The saturation field of the spin-3/2 XXZ chain with single-ion anisotropy and biquadratic exchange

Each site n ∈ ℤ has a spin Sₙ of length 3/2 (ħ = 1), and

H = H₀ − h Sᶻ_total, with H₀ = Σₙ [SˣₙSˣₙ₊₁ + SʸₙSʸₙ₊₁ + 1.5 SᶻₙSᶻₙ₊₁ + (Sᶻₙ)² − 0.2 (Sₙ·Sₙ₊₁)²].

Bracket h_sat, the least h at which the polarized state is a ground state.

Bounds and percentage ranges are rounded outwards (lower ends down, upper ends up). Excesses come from the printed numbers.

The polarized state has ⟨H₀⟩ = 1.5 × 9/4 + 9/4 − 0.2 × 81/16 = 4.6125 per site. A magnon (one spin lowered by a step) of momentum k costs h + T(k), with T(k) = −5.6 + 2.1 cos k.

With u = cos k, h + T = h + 2.1u − 5.6. This is h − 3.5 at k = 0 and h − 7.7 at k = π. Over all k, the largest root in h occurs at k = π. Below it a magnon lowers the energy, so h_sat ≥ h₁ = 7.7, where h + T = 2.1(u + 1).

N magnons that change H₀ by E prove h_sat ≥ −E/N. A site named twice is lowered twice. On Bloch sums of the magnon pairs S₁S₁, S₁S₂, S₁S₃ and S₁S₄ with momentum 0, H₀ changes by [[−11.6, 2.2√3, 0, 0], [2.2√3, −10.8, 2.1, 0], [0, 2.1, −11.2, 2.1], [0, 0, 2.1, −11.2]], with lowest level at most −15.6543, so h_sat ≥ 7.8271, above h₁. Each row below limits the span from the first magnon to the last, in sites, which cramps the larger N.

N | greatest span | states | momentum | mean span | h_sat ≥ | above h₁?
2 | 48 | 49 | 0 | 1.2 | 7.8653 | yes
3 | 24 | 325 | π | 5.4 | 7.8329 | yes
4 | 12 | 454 | 0 | 6.8 | 7.8444 | yes
5 | 8 | 478 | π | 6.0 | 7.7418 | yes
6 | 6 | 392 | 0 | 5.2 | 7.4226 | no

The two magnons favour S₁S₂ (37%), S₁S₁ (32%) and S₁S₃ (17%), with the rest spread over other configurations.

From above, H is the sum of the translates of

K = Sˣ₁Sˣ₂ + Sʸ₁Sʸ₂ + (3/2) Sᶻ₁Sᶻ₂ + (1/2) [(Sᶻ₁)² + (Sᶻ₂)²] − (1/5) (S₁·S₂)² − h[(1/2) (Sᶻ₁ + Sᶻ₂)],

whose polarized state lies below all its states with 1, 2, 3 and 4 magnons beyond h ≈ 7.700, 8.2111, 7.062 and 4.106 respectively (no larger number needs more than the highest of these), so h_sat ≤ 8.212. Longer runs of sites, and added terms that cancel between translates, give these upper bounds:

cluster | equal shares | best terms added | excess over 7.8653 | time
S₁S₂ | 8.212 | 8.212 | 4.4% | 0.05 s
S₁S₂S₃ | 9.161 | 8.058 | 2.5% | 0.1 s
S₁…S₄ | 9.132 | 7.986 | 1.5% | 0.2 s

So 7.8653 ≤ h_sat ≤ 7.986, which exceeds h₁ by 2.1 to 3.8%. The lower bound comes from the row with N = 2 and greatest span 48, and the upper from the row S₁…S₄, by separate certificates that are not printed.

With coupling g on (Sₙ·Sₙ₊₁)², and 2, 3 and 4 magnons kept within spans of only 32, 16 and 10 sites, which can understate or hide their binding:

g | h₁ | reached at | from 2 to 4 magnons | best upper bound on S₁…S₄
−0.1 | 8.6 | k = π | not needed | 8.6001
−0.3 | 6.8 | k = π | 7.7392 (N = 2) | 7.8358
−0.4 | 5.9 | k = π | 7.7657 (N = 2) | 7.9494
−0.6 | 4.1 | k = π | 8.2548 (N = 3) | 8.4019
−0.8 | 3.5 | k = 0 | 8.9260 (N = 3) | 9.0193